Rotational levels of ⁷Li²⁰⁸Pb up to J = 80

For the ⁴Σ⁻ state of ⁷Li²⁰⁸Pb, with electron spin ignored, let ρ = r/(2.642 Å) > 0 be the scaled bond length and z = 1 − 1/ρ. At rotational quantum number J, in cm⁻¹,

H_J = 0.3558(−d²/dρ² + J(J + 1)/ρ²) + V, V = 82700z² − 54000z³ − 58000z⁴ − 48000z⁵ + 550000z⁶.

The constant B = 0.3558 belongs to the reduced mass 6.787 u. V was fitted to CCSD(T)/def2-TZVPP energies from 2.23 to 3.41 Å (rms error 1 cm⁻¹ about its unrounded minimum) and made to keep a single well outside that range; the rounded numbers define H_J.

Bound the lowest eigenvalue E(J) for J ≤ 80, and the rotational constant B₀ = 0.3558⟨1/ρ²⟩ of the J = 0 state. All claims are about this model, not about experiment.

Bounds, including the coefficients of linear ones, the range of B₀'s percentage change and any figure marked "at least", are rounded outwards (lower ones down, upper ones up). Gaps and percentages come from the printed numbers.

By Sturm's theorem V ≥ 62690(z − 0.0002)² − 0.02 for all z < 1. The right side is Kratzer's potential, 62690/ρ² − 125354.9/ρ + 62664.91. Its 1/ρ² term joins the centrifugal one, leaving a Coulomb problem at any J. With g = 62690/0.3558 = 176194.491 and n = ½ + √(g + (J + ½)²),

E(J) ≥ 62690·0.9998²·(1 − g/n²) − 0.02.

At J = 0, n = 420.255573 and E ≥ 149.0; at J = 80, n = 427.904658 and E ≥ 2364.1. The curve 62000(z + 0.001)² − 1, also under V and with its own g = 174255.200, gives a lower bound β on the next level when n is raised by 1.

Trial functions ρ^p exp(−bρ) have rational moments. For J = 0 take p = 481.5 and b = 480, so that (963 − k)⟨zᵏ⁺¹⟩ = (3 − 2k)⟨zᵏ⟩ + k⟨zᵏ⁻¹⟩ and ⟨z⟩ = 0.00312, ⟨z²⟩ = 0.00104274, ⟨z³⟩ = 5.398×10⁻⁶, ⟨z⁴⟩ = 3.242×10⁻⁶, ⟨z⁵⟩ = 5.62×10⁻⁹ and ⟨z⁶⟩ = 1.69×10⁻⁸. The kinetic energy is 0.3558·480²/962 = 85.2145 and ⟨V⟩ = 86.2345 − 0.2915 − 0.1880 − 0.0003 + 0.0093. The sum ε, rounded up below, is an upper bound, and with the variance σ² Temple's lower bound is ε − σ²/(β − ε).

J | Kratzer's bound | p | b | ε | σ² | β | Temple's bound
0 | 149.0 | 481.5 | 480 | 170.979 | 19.8 | 443.1 | 170.905
20 | 297.5 | 481.4 | 479 | 319.376 | 20.0 | 590.9 | 319.301
40 | 724.9 | 479.9 | 475 | 747.377 | 20.2 | 1016.2 | 747.301
60 | 1419.7 | 477 | 468 | 1446.097 | 21.0 | 1707.5 | 1446.016
80 | 2364.1 | 474.74 | 460 | 2400.977 | 21.2 | 2646.8 | 2400.889

At J = 80 the gap between the bounds, relative to the rotational energy 2230, is 1.7% with Kratzer's curve (200 ms) and 0.0039% with Temple's (60 ms, given β). Mixing in the powers ρ^(p−2) to ρ^(p+2) gives [2400.953588, 2400.953619], or 1.4×10⁻⁶% (5 ms, given β, p and b), and with ρ^(p−4) to ρ^(p+4) the gap is 4.5×10⁻⁸% (5 ms). Those nine functions give 170.959123 ≤ E(0) ≤ 170.959124, 319.355255 ≤ E(20) ≤ 319.355256, 747.356637 ≤ E(40) ≤ 747.356638, 1446.075532 ≤ E(60) ≤ 1446.075533 and 2400.953614 ≤ E(80) ≤ 2400.953615.

H_J is linear in λ = J(J + 1), so E is a minimum of linear functions and concave in λ. It lies above the chord from λ = 0 to 6480, and below the line given by the J = 0 trial function, whose ⟨1/ρ²⟩ is 960²/(963·962). For all 81 values of J at once,

170.959 + 0.344134λ ≤ E(J) ≤ 170.979 + 0.353955λ.

At J = 40 (λ = 1640) this reads 735.33876 ≤ E ≤ 751.4652. The chord loses 12 there, against 22 for Kratzer's curve.

B₀ is the slope at λ = 0, so it lies between the slopes of the chords on either side. The operator is just as well defined for the unphysical λ = ±¼. Thirteen functions give E ≥ 170.870631572 at λ = −¼, E ≤ 170.959123350 at 0 and E ≥ 171.047614935 at ¼, so 0.35396634 ≤ B₀ ≤ 0.35396712. Zero-point motion thus changes the rotational constant of ⁷Li²⁰⁸Pb by −0.5154% to −0.5151%. Dunham's first-order estimate, with ω = 2√(0.3558·82700) and a₁ = −54000/82700 − 2, is B + 3B²(1 + a₁)/ω = 0.35397017, too high by at least 3.0×10⁻⁶.

Concavity also makes the rigid rotor E(0) + B₀λ an upper bound. Its certified excess, beside the usual centrifugal estimate (0.3558²/82700)λ², is:

J | excess | estimate
20 | [0.26972, 0.27006] | 0.270026
40 | [4.1072, 4.1086] | 4.11713
60 | [20.4003, 20.4033] | 20.505
80 | [63.7073, 63.7125] | 64.277

At J = 80 the estimate is too high by at least 0.56.

Gaps and ratios use the printed bounds unless stated. Intermediate decimals and uncertified values are each rounded from full precision.